Two spinless fermions in a quartic double well, in one dimension

Two spinless fermions (ħ = m = 1) move in the continuum on the whole line, in the potential v(x) = 0.02x⁴ − 0.04x². They have the softened dipolar repulsion w(r) = 1/(r² + 1)^(3/2). E is the lowest level, and E′ the second level.

Bounds, including those on v, orbital energies and Onsager's cost, are rounded outwards (lower ones down, upper ones up); a tiny safety margin can shift even round values. Gaps come from the printed numbers.

Cutting the line at ±6 with Neumann conditions can only lower E, and v ≥ 24.479 outside. With one or two particles out there, their repulsion dropped and the rest bounded as below, the energy is at least 0.135 + 24.479 = 24.614 or 2 × 24.479 = 48.958. So a lower bound for |x| < 6 holds on the whole line, up to 24.614.

Inside the cuts, orbitals 1 to 4 have energies of at least 0.1358, 0.5393, 1.1255, 1.8051. Dropping w gives E ≥ 0.1358 + 0.5393 = 0.6751.

Onsager: w is positive definite, so the two particles with countercharges 0.6 and 0.6 at −1.25 and 1.25 have energy ≥ 0, self-terms included. In place of their repulsion, v gains 0.6w(|x + 1.25|) + 0.6w(|x − 1.25|), at a cost of ½(2 + 0.6² + 0.6²)w(0) + 0.36w(2.5) ≤ 1.379. The new levels inside the cuts give E ≥ 0.565 + 0.960 − 1.379 = 0.146, worse than dropping w.

A preliminary trial state gives E ≤ 0.78. Bazley's inequality w ≥ P[P(w + c)⁻¹P]⁻¹P − c holds for any projection P and shift c > 0. If P keeps the orbital products with energy under the cutoff 0.78 + c, all others stay at or above 0.78, and a finite matrix gives the bound. For the orbitals (1,2) alone, ⟨w⟩ ≈ 0.295 − 0.182 ≈ 0.113 would become 1/2.592 − 0.3 ≈ 0.086 at c = 0.3. The cutoff 1.08 keeps one state and gives 0.761. The final trial state's main configurations in the first eight orbitals have these uncertified weights.
orbitals | energy | in that matrix's lowest state | in the final trial state
(1,2) | 0.1358 + 0.5393 = 0.6751 | 1.0000 | 0.9923
(2,3) | 0.5393 + 1.1255 = 1.6648 | left out | 0.0061
(1,4) | 0.1358 + 1.8051 = 1.9409 | left out | 0.0008
(3,4) | 1.1255 + 1.8051 = 2.9306 | left out | 0.0005
all others | – | under 0.0005 | 0.0003

Rayleigh–Ritz with walls at ±6 gives upper bounds, and gaps are relative to w's effect, 0.103.
c | cutoff | Neumann states | lower | upper | gap | time
0.3 | 1.08 | 1 | 0.761 | 0.789 | 27% | 50 ms
1.5 | 2.28 | 4 | 0.7763 | 0.7805 | 4.1% | 50 ms
3 | 3.78 | 10 | 0.7777 | 0.7789 | 1.2% | 70 ms
7 | 7.78 | 31 | 0.778116 | 0.778207 | 0.088% | 50 ms
15 | 15.78 | 89 | 0.7781439 | 0.7781515 | 0.0074% | 70 ms
So 0.7781439 ≤ E ≤ 0.7781515. The trial state has ⟨w⟩ ≈ 0.0937 and largest natural occupations 0.999, 0.999, 0.001, 0.001.

The same method encloses the other states.
state | bound without w (inside the cuts) | main orbitals and weight | lower | upper | minus E
second level | 1.2613 | (1,3), 99% | 1.396344 | 1.396360 | [0.6181925, 0.6182161]
third level | 1.6648 | (2,3), 98% | 1.7893580 | 1.7893611 | [1.0112065, 1.0112172]

Other repulsions give:
w | E | E′ − E
0.1/(r² + 1)^(3/2) | [0.68645, 0.68646] | [0.58954, 0.58957]
0.25/(r² + 1)^(3/2) | [0.70283, 0.70284] | [0.59453, 0.59455]
0.5/(r² + 1)^(3/2) | [0.72911, 0.72912] | [0.60265, 0.60267]
1.5/(r² + 1)^(3/2) | [0.82303, 0.82305] | [0.63276, 0.63280]